The mixture A₂BC in a two-dimensional trap, with Gaussian forces

Two bosons A of mass 2, one particle B of mass 2 and one particle C of mass 1 move in ℝ², each with p²/2m + ½mx² (ħ = ω = 1). A pair at distance r has V = −exp(−r²/4) for AA, V = 2 exp(−r²/4) for AB, V = −2 exp(−r²/4) for AC and V = −exp(−r²/4) for BC. E is the ground-state energy.

Bounds, including those on the pairs' levels, are rounded outwards (lower ones down, upper ones up). The gap and percentages come from the printed numbers.

The total mass is 4 + 2 + 1 = 7. Post's identity makes H − 1 a sum of pair terms ½wp² + ½kr² + V, with k = mm′/7 and w = (m + m′)²/(7mm′). Bazley's projection certifies their levels.
pair | number | k | w | √(wk) | first order | level ≥
AA | 1 | 4/7 | 4/7 | 0.5714 | 0.5714 − 0.8000 | −0.2479
AB | 2 | 4/7 | 4/7 | 0.5714 | 0.5714 + 1.6000 | 2.0300
AC | 2 | 2/7 | 9/14 | 0.4286 | 0.4286 − 1.4545 | −1.1515
BC | 1 | 2/7 | 9/14 | 0.4286 | 0.4286 − 0.7273 | −0.3366
So E ≥ 1 − 0.2479 + 2 × 2.0300 − 2 × 1.1515 − 0.3366 = 2.1725.

The internal kinetic energy of A₂ can be reshared, since any normalized mix of pᵢ − P/N, pⱼ − P′/N′ and two species' relative momentum is conjugate to r, with P and P′ their total momenta. A share s from N bosons of total mass M gives like pairs w = 4s/M, and n unlike pairs √w = Σ√(s(N − 1)²/Mn) + √((M + M′)²/7MM′n). A gives 0.63 (was 4/7) to AA, 0.042 (was 2/7) to AB and 0.328 (was 1/7) to AC (0.36 s to optimize).
pair | w, rounded down | √(wk) | first order | level ≥
AA | 0.63 × 1 ≥ 0.63000 | 0.6000 | 0.6000 − 0.7921 | −0.2118
AB | [√(0.042 × 1/8) + √(9/28)]² ≥ 0.40883 | 0.4833 | 0.4833 + 1.6509 | 1.9879
AC | [√(0.328 × 1/8) + √(25/56)]² ≥ 0.75800 | 0.4654 | 0.4654 − 1.4213 | −1.0841
BC | 9/14 ≥ 0.64285 | 0.4286 | 0.4286 − 0.7273 | −0.3366
Now E ≥ 1 − 0.2118 + 2 × 1.9879 − 2 × 1.0841 − 0.3366 = 2.2592.

From above take exp(−½Σar²), with a = 0.78 for AA, 0.27 for AB, 0.53 for AC and 0.37 for BC. A pair has ⟨r²⟩ = R and ⟨exp(−r²/4)⟩ = (1 + R/4)^(−1), where R is its resistance in a network of conductances a. Modes within A have stiffness 2 × 0.78 + 1 × 0.27 + 1 × 0.53 = 2.36. Energies are rounded up.
pair | R | (1/2)a(1/m + 1/m′) | (1/2)kR | ⟨V⟩ | all such pairs
AA | 2/2.36 ≈ 0.8475 | 0.3900 | 0.2422 | −0.8251 | −0.1929
AB | (1/2)/2.36 + 1/0.8143 ≈ 1.440 | 0.1350 | 0.4115 | 1.4706 | 4.0342
AC | (1/2)/2.36 + 1/1.2796 ≈ 0.9934 | 0.3975 | 0.1420 | −1.6021 | −2.1252
BC | 1/0.7278 ≈ 1.374 | 0.2775 | 0.1963 | −0.7443 | −0.2705
With the centre of mass, E ≤ 2.4456.

So 2.2592 ≤ E ≤ 2.4456. The gap 0.1864 is 2.4% of the trial state's Σ|⟨V⟩| = 7.71, and resharing closed 32% of Post's. Gaussians of the unrounded widths overshoot the reshared levels by totals of 0.0006 for AA, 0.0723 for AB, 0.0111 for AC and 0.0225 for BC, leaving 0.0799 for the trial state's extra kinetic energy and rounding. Attraction wins, as E is below the free 4. Without the trap this state has internal energy −0.099 or less, so some of the atoms bind by themselves.

Changing only AB gives:
V for AB | A's share to AB | Post | reshared | upper
−2 exp(−r²/4) | 0.32 | −4.079 | −4.066 | −4.053
exp(−r²/4) | 0.09 | 0.799 | 0.852 | 0.920
4 exp(−r²/4) | 0.077 | 4.075 | 4.139 | 5.104